Exact dimer ground states of a spin-½ chain with two dimers per cell

Each cell n ∈ ℤ has spins aₙ, bₙ, cₙ and dₙ of length ½ (ħ = 1), in that order. With Tₙ = aₙ + bₙ and Uₙ = cₙ + dₙ,

H = D + λV, D = Σₙ [0.5 Tₙ² + 0.5 Uₙ²], V = Σₙ [cₙ·Tₙ₊₁ + 2 aₙ₊₁·Tₙ + aₙ₊₁·Uₙ + 2 bₙ₊₁·Uₙ].

Singlets on these dimers have energy 0. Bracket the range −λ₋ ≤ λ ≤ λ₊ in which no state is lower.

Bounds are rounded outwards (lower ones down, upper ones up), but values after ≈ are rounded to the nearest. Percentages come from the printed bounds.

If C is a spin, or a sum of spins, outside a dimer of total spin T, and has length at most ℓ, then −r T²/2 ≤ C·T ≤ ℓ T²/2, with r = 1 for ℓ = ½ and ℓ + 1 otherwise, the triplet being the worst case. H ≥ 0 as long as each dimer's term in D pays for its terms in λV.

For λ > 0, the terms of V, grouped by dimer, obey (cₙ₋₁ + aₙ₊₁)·Tₙ + aₙ₊₁·Tₙ ≥ −(2 + 1) Tₙ²/2 and (aₙ₊₁ + bₙ₊₁)·Uₙ + bₙ₊₁·Uₙ ≥ −(2 + 1) Uₙ²/2, so λ₊ ≥ 1/3. H is also the sum of the translates of

0.36 T₂² + 0.14 T₃² + 0.42 U₁² + 0.08 U₂² + λ[0.2 c₁·T₂ + 0.8 c₂·T₃ + 2 a₃·T₂ + 0.68 a₂·U₁ + 0.32 a₃·U₂ + 2 b₂·U₁],

which on c₁…b₃ first turns negative at |λ| = 0.3752 for total spin 0, 0.3762 for 1, 0.4625 for 2 and 1.1411 for 3 (and no sooner for any other), so λ₊ ≥ 0.375.

Any state with ⟨λV⟩ < 0 wins once |λ| > ⟨D⟩/|⟨V⟩|. Trial states that gained little or nothing are left out. As a product state that repeats every two cells, couple a₁ + d₁ (spin 1) with a₂ to total spin ½, pointing up, so that, for example, ⟨a₁·a₂⟩ = −1/2, ⟨aᶻ₁⟩ = 1/3 and ⟨aᶻ₂⟩ = −1/6; couple c₁ with b₂ to a singlet, so that ⟨c₁·b₂⟩ = −3/4; likewise c₂ with b₃; point d₂ down. Per cell this has ⟨D⟩ = 3/2 and ⟨V⟩ = −113/36, so λ₊ ≤ 54/113 ≈ 0.4779. The best state of a finite run, with singlets elsewhere, gives λ₊ ≤ 0.4341 on c₁…b₃ (total spin 0) and 0.4234 on c₁…b₄ (0). The shares printed above for c₁…b₃ are rounded, so its optimized bound below is higher. Sharing each term among its copies in a cluster, equally or optimally, gives these lower bounds on λ₊:

best cluster tried of each length | equal shares | optimized | short of 0.4234 by | time
a₁…b₂ | 0.355 | 0.361 | 15% | 0.04 s
c₁…a₃ | 0.296 | 0.372 | 12% | 0.05 s
c₁…b₃ | 0.339 | 0.376 | 11% | 0.07 s
a₁…a₃ | 0.243 | 0.397 | 6.2% | 0.09 s
a₁…b₃ | 0.355 | 0.398 | 6.0% | 0.3 s
c₁…a₄ | 0.325 | 0.399 | 5.8% | 0.9 s
c₁…b₄ | 0.360 | 0.400 | 5.5% | 5 s

So 0.4 ≤ λ₊ ≤ 0.4234. The lower bound comes from the row c₁…b₄, and the upper from the finite run c₁…b₄, by separate certificates that are not printed.

For λ < 0, the terms of −V, grouped by dimer, obey −(cₙ₋₁ + aₙ₊₁)·Tₙ − aₙ₊₁·Tₙ ≥ −(1 + 1/2) Tₙ²/2 and −(aₙ₊₁ + bₙ₊₁)·Uₙ − bₙ₊₁·Uₙ ≥ −(1 + 1/2) Uₙ²/2, so λ₋ ≥ 2/3.

As a product state that repeats every cell, point a₁, b₁, c₁, d₁ up. Per cell this has ⟨D⟩ = 2 and ⟨V⟩ = 3, so λ₋ ≤ 2/3. So λ₋ = 2/3 exactly.